The head of the 1 ← 0 band of ²⁰⁹Bi¹²⁷I

For the ³Σ⁻ state of ²⁰⁹Bi¹²⁷I, with electron spin ignored, let ρ = r/(2.812 Å) > 0 be the scaled bond length and z = 1 − 1/ρ. At rotational quantum number J, in cm⁻¹,

H_J = 0.027(−d²/dρ² + J(J + 1)/ρ²) + V, V = 271600z² − 407000z³ − 274000z⁴ − 592000z⁵ + 27000000z⁶.

The constant B = 0.027 belongs to the reduced mass 78.957 u. V was fitted to CCSD(T)/def2-TZVPP energies from 2.57 to 3.13 Å (rms error 0.8 cm⁻¹ about its unrounded minimum) and made to keep a single well outside that range; the rounded numbers define H_J.

Its eigenvalues are E(v, J), v = 0, 1, …. The R branch has lines R(J) = E(1, J + 1) − E(0, J). Find a J at which they stop rising and turn back, and prove it. All claims are about this model, not about experiment.

Bounds, including derived ones, are rounded outwards (lower ones down, upper ones up). Widths come from the rounded bounds, not all of which are printed.

An uncertified grid solution has rotational constants B₀ = 0.02696803 and B₁ = 0.02690393. With m = J + 1 the lines are then near 170.56 + 0.05387196m − 6.41×10⁻⁵ m², highest at J ≈ 419.2. The centrifugal term −4Dm³, with D = 0.027²/271600 = 2.68×10⁻⁹, moves this to 382.4, and the grid's own lines peak at J = 370. A proof needs opposite signs for

R(370) − R(369) = E(1, 371) − E(1, 370) − E(0, 370) + E(0, 369),
R(371) − R(370) = E(1, 372) − E(1, 371) − E(0, 371) + E(0, 370).

Upper bounds alone decide neither. Sharp lower bounds up to v = 1 need a rough one on v = 2. Sturm's theorem gives V ≥ 207000(z + 0.003)² − 9 on z < 1. This Kratzer potential has the exact levels 207000·1.003²·(1 − g/n²) − 9, with g = 207000/0.027 = 7666666.67 and n = v + ½ + √(g + (J + ½)²). Hence E(2, 369) ≥ 4000.3 (n = 2795.920290), E(2, 370) ≥ 4019.6 (n = 2796.052741), E(2, 371) ≥ 4039 (n = 2796.185544) and E(2, 372) ≥ 4058.5 (n = 2796.318698).

At J = 371, the 2 functions ρ^(3087.5 + k) exp(−3040ρ), k = 0, 1, have Ritz values θ = 3755.873, 3917.448, rounded up. The residuals (H − θᵢ)φᵢ of the Ritz vectors have the Gram matrix

G ≈ [4.158, −0.2478; −0.2478, 16.32].

The distances to 4039 are d = 283.1, 121.6. Lehmann's lower bounds are the eigenvalues of the matrix form of Temple's formula,

θᵢδᵢⱼ − Gᵢⱼ/√(dᵢdⱼ) ≈ [3755.858, 0.001; 0.001, 3917.313],

namely E(0, 371) ≥ 3755.857 and E(1, 371) ≥ 3917.312.

The table's first two rows take their upper bounds from ρ^3087.5 to ρ^3088.5, times exp(−3040ρ), and each later row adds one power at either end. Widths of enclosures are relative to 2B = 0.054, the spacing of lines near the band's origin. Bounds that are not printed are kept to 7 decimals. Lehmann's times leave out optimizing the Kratzer potential and the exponents.

lower bounds | width of E(0, 371) | width of E(1, 371) | R(370) − R(369) | R(371) − R(370) | time
Kratzer | 17100% | 45400% | [−34, 34] | [−34, 34] | 200 ms
Lehmann, 2 functions | 30% | 252% | [−0.16, 0.16] | [−0.16, 0.16] | 30 ms
Lehmann, 4 functions | 0.079% | 248% | [−0.14, 0.14] | [−0.14, 0.14] | 30 ms
Lehmann, 6 functions | 0.0083% | 0.13% | [−0.00003, 0.00013] | [−0.00020, −0.00004] | 30 ms
Lehmann, 8 functions | 0.00019% | 0.0015% | [0.0000458, 0.0000474] | [−0.0001225, −0.0001206] | 40 ms
Lehmann, 10 functions | 0.00019% | 0.00019% | [0.0000464, 0.0000468] | [−0.0001217, −0.0001213] | 40 ms

Both signs are first decided with 8 functions. The last row gives

J | E(0, J) | E(1, J + 1) | R(J)
369 | [3717.0035335, 3717.0035336] | [3898.0075466, 3898.0075467] | [181.0040130, 181.0040132]
370 | [3736.4090021, 3736.4090022] | [3917.4130618, 3917.4130619] | [181.0040596, 181.0040598]
371 | [3755.8638913, 3755.8638914] | [3936.8678295, 3936.8678296] | [181.0039381, 181.0039383]

So the R branch of ²⁰⁹Bi¹²⁷I turns back at J = 370, about 10.4 cm⁻¹ above the band's origin. The rigid estimate 419.2 is 49 lines too late, and the corrected one, 382.4, is 12 lines too late.

Gaps and ratios use the printed bounds unless stated. Intermediate decimals and uncertified values are each rounded from full precision, but the formula for the lines and both estimates of J use the printed constants.